A sum of squares for free fermions on two squares that share a corner

The c are fermion operators, and n = c†c. There are N particles. Enclose the lowest eigenvalue E₀ of
  (a) H = 3n₁ − n₄ + 3n₇ − (3c†₁c₂ + 3c†₁c₃ + 3c†₂c₄ + 3c†₃c₄ + 3c†₄c₅ + 3c†₄c₆ + 3c†₅c₇ + 3c†₆c₇ + h.c.); N = 4
  (b) H = −2n₁ − 2n₇ − (3c†₁c₂ + 3c†₁c₃ + 3c†₂c₄ + 3c†₃c₄ + 3c†₄c₅ + 3c†₄c₆ + 3c†₅c₇ + 3c†₆c₇ + h.c.); N = 3

Bounds are rounded outwards (lower ones down, upper ones up). Unless stated otherwise, percentages come from the rounded numbers as printed.

(a) The aim is to write the energy as a constant plus squares A†A, whose means cannot be negative. H is unchanged by complex conjugation and the site permutations (1 7)(2 5 3 6) and (2 3). Average the ground state over the group that these generate, and write ≃ between operators that then have equal means. Then H ≃ 6n₁ − n₄ − 24c†₁c₂ − 24c†₂c₄. Take
  A₁ = 10c₁ − 6c₂ − 5c₃ + 5c₄ − c₅ − c₆ − c₇
    A₁†A₁ = 100n₁ + 36n₂ + 25n₃ + 25n₄ + n₅ + n₆ + n₇ − (60c†₁c₂ + 50c†₁c₃ − 50c†₁c₄ + 10c†₁c₅ + 10c†₁c₆ + 10c†₁c₇ − 30c†₂c₃ + 30c†₂c₄ − 6c†₂c₅ − 6c†₂c₆ − 6c†₂c₇ + 25c†₃c₄ − 5c†₃c₅ − 5c†₃c₆ − 5c†₃c₇ + 5c†₄c₅ + 5c†₄c₆ + 5c†₄c₇ − c†₅c₆ − c†₅c₇ − c†₆c₇ + h.c.) ≃ 101n₁ + 63n₂ + 25n₄ − 216c†₁c₂ + 90c†₁c₄ − 18c†₁c₅ − 20c†₁c₇ + 62c†₂c₃ − 130c†₂c₄ + 44c†₂c₅
  A₂ = 5c†₁ + 9c†₂ + 2c†₃ + 6c†₄ + c†₆ − c†₇
    A₂†A₂ = 148 − 25n₁ − 81n₂ − 4n₃ − 36n₄ − n₆ − n₇ − (45c†₁c₂ + 10c†₁c₃ + 30c†₁c₄ + 5c†₁c₆ − 5c†₁c₇ + 18c†₂c₃ + 54c†₂c₄ + 9c†₂c₆ − 9c†₂c₇ + 12c†₃c₄ + 2c†₃c₆ − 2c†₃c₇ + 6c†₄c₆ − 6c†₄c₇ − c†₆c₇ + h.c.) ≃ 148 − 26n₁ − 86n₂ − 36n₄ − 108c†₁c₂ − 48c†₁c₄ + 12c†₁c₅ + 10c†₁c₇ − 36c†₂c₃ − 144c†₂c₄ − 22c†₂c₅
  (Σn − 4) ≃ −4 + 2n₁ + 4n₂ + n₄, whose mean is 0
Let W = A₁†A₁ + 2A₂†A₂ + 29(Σn − 4), and compare it with the energy term by term:
operator | coefficient in W | in 18H
c†₁c₂ | −216 + 2·(−108) = −432 | −432
c†₂c₄ | −130 + 2·(−144) = −418 | −432
n₁ | 101 + 2·(−26) + 29·2 = 107 | 108
n₄ | 25 + 2·(−36) + 29 = −18 | −18
c†₁c₄ | 90 + 2·(−48) = −6 | 0
c†₁c₅ | −18 + 2·12 = 6 | 0
c†₁c₇ | −20 + 2·10 = 0 | 0
n₂ | 63 + 2·(−86) + 29·4 = 7 | 0
c†₂c₃ | 62 + 2·(−36) = −10 | 0
c†₂c₅ | 44 + 2·(−22) = 0 | 0
1 | 2·148 + 29·(−4) = 180 | 0
So 18H ≃ W − 180 + n₁ − 7n₂ + 6c†₁c₄ − 6c†₁c₅ + 10c†₂c₃ − 14c†₂c₄. As ⟨W⟩ ≥ 0 and products of n's have means in [0, 1] and the other terms in [−½, ½], E₀ ≥ (−180 − 7 − 3 − 3 − 5 − 7)/18 = −205/18 ≥ −11.3889.

For an upper bound, take the product (unnormalized; a ket lists its sites' occupations, and its own creation operators stand in the order of those sites):
  2|10⟩ + 3|01⟩ on sites 1 and 3, with ⟨c†₁c₃⟩ = 6/13, ⟨n₁⟩ = 4/13
  3|11100⟩ − 3|11010⟩ − 7|10110⟩ − 3|10101⟩ + 3|10011⟩ − 6|01110⟩ − 3|01101⟩ + 3|01011⟩ + 2|00111⟩ on sites 2, 4, 5, 6 and 7, with ⟨c†₂c₄⟩ = 60/143, ⟨c†₄c₅⟩ = ⟨c†₄c₆⟩ = 27/143, ⟨c†₅c₇⟩ = ⟨c†₆c₇⟩ = 3/11, ⟨n₄⟩ = 72/143, ⟨n₇⟩ = 40/143
The blocks are created one after another. Between two of them, hopping has mean 0, and densities are independent. This gives −6·(6/13) − 6·(60/143) − 12·(27/143) − 12·(3/11) = −1548/143 from the hopping and 3·(4/13) − 72/143 + 3·(40/143) = 180/143 from the site terms. So ⟨H⟩ = −1368/143 ≤ −9.5664.

Hence −11.3889 ≤ E₀ ≤ −9.5664, a gap of 17% of the energy that the trial state gains by hopping (10.825). Numerically (uncertified) E₀ ≈ −10.3784, so the lower bound has 55% of the slack. Of the unrounded lower bound's slack in the ground state, in shares rounded to add up, the squares in turn hold 8%, 5%, and the leftover terms 87%.

(b) Average as before. Then H ≃ −4n₁ − 24c†₁c₂ − 24c†₂c₄. Take
  A₁ = c₁ + 2c₂ − 8c₄ + 4c₅ + 12c₆ − 7c₇
    A₁†A₁ = n₁ + 4n₂ + 64n₄ + 16n₅ + 144n₆ + 49n₇ + (2c†₁c₂ − 8c†₁c₄ + 4c†₁c₅ + 12c†₁c₆ − 7c†₁c₇ − 16c†₂c₄ + 8c†₂c₅ + 24c†₂c₆ − 14c†₂c₇ − 32c†₄c₅ − 96c†₄c₆ + 56c†₄c₇ + 48c†₅c₆ − 28c†₅c₇ − 84c†₆c₇ + h.c.) ≃ 50n₁ + 164n₂ + 64n₄ − 220c†₁c₂ + 96c†₁c₄ + 4c†₁c₅ − 14c†₁c₇ + 96c†₂c₃ − 288c†₂c₄ + 64c†₂c₅
  A₂ = 9c†₁ + 7c†₂ + 7c†₃ + 6c†₄ + c†₅ + c†₆ − c†₇
    A₂†A₂ = 218 − 81n₁ − 49n₂ − 49n₃ − 36n₄ − n₅ − n₆ − n₇ − (63c†₁c₂ + 63c†₁c₃ + 54c†₁c₄ + 9c†₁c₅ + 9c†₁c₆ − 9c†₁c₇ + 49c†₂c₃ + 42c†₂c₄ + 7c†₂c₅ + 7c†₂c₆ − 7c†₂c₇ + 42c†₃c₄ + 7c†₃c₅ + 7c†₃c₆ − 7c†₃c₇ + 6c†₄c₅ + 6c†₄c₆ − 6c†₄c₇ + c†₅c₆ − c†₅c₇ − c†₆c₇ + h.c.) ≃ 218 − 82n₁ − 100n₂ − 36n₄ − 248c†₁c₂ − 96c†₁c₄ − 8c†₁c₅ + 18c†₁c₇ − 100c†₂c₃ − 192c†₂c₄ − 56c†₂c₅
  (Σn − 3) ≃ −3 + 2n₁ + 4n₂ + n₄, whose mean is 0
Let W = A₁†A₁ + A₂†A₂ − 24(Σn − 3):
operator | in W | in 20H
c†₁c₂ | −220 − 248 = −468 | −480
c†₂c₄ | −288 − 192 = −480 | −480
n₁ | 50 − 82 − 24·2 = −80 | −80
c†₁c₄ | 96 − 96 = 0 | 0
c†₁c₅ | 4 − 8 = −4 | 0
c†₁c₇ | −14 + 18 = 4 | 0
n₂ | 164 − 100 − 24·4 = −32 | 0
c†₂c₅ | 64 − 56 = 8 | 0
n₄ | 64 − 36 − 24 = 4 | 0
c†₂c₃ | 96 − 100 = −4 | 0
1 | 218 − 24·(−3) = 290 | 0
So 20H ≃ W − 290 + 32n₂ − 4n₄ − 12c†₁c₂ + 4c†₁c₅ − 4c†₁c₇ + 4c†₂c₃ − 8c†₂c₅. Thus E₀ ≥ (−290 − 4 − 6 − 2 − 2 − 2 − 4)/20 = −31/2 = −15.5.

For an upper bound, fill the orthogonal orbitals (−1, −1, −1, −1, 1, 1, 3), (−2, 1, 1, 4, 2, 2, 0) and (4, 2, 2, 0, 1, 1, 2). Then γᵢⱼ = ⟨c†ᵢcⱼ⟩ is the sum of vᵢvⱼ/|v|² over the orbitals v, so γ₁₁ = γ₇₇ = 11/15, γ₂₂ = γ₃₃ = γ₅₅ = γ₆₆ = 7/30, γ₄₄ = 3/5, γ₁₂ = γ₁₃ = γ₅₇ = γ₆₇ = 4/15, γ₂₄ = γ₃₄ = γ₄₅ = γ₄₆ = 1/5. This gives −24·(4/15) − 24·(1/5) = −56/5 from the hopping and −4·(11/15) = −44/15 from the site terms. So ⟨H⟩ = −212/15 ≤ −14.1333.

Hence −15.5 ≤ E₀ ≤ −14.1333, a gap of 12% of the energy that the trial state gains by hopping (11.2). Numerically E₀ ≈ −14.4323, so the lower bound has 78% of the slack. The squares hold under 1%, 1%, and the leftover terms 99%.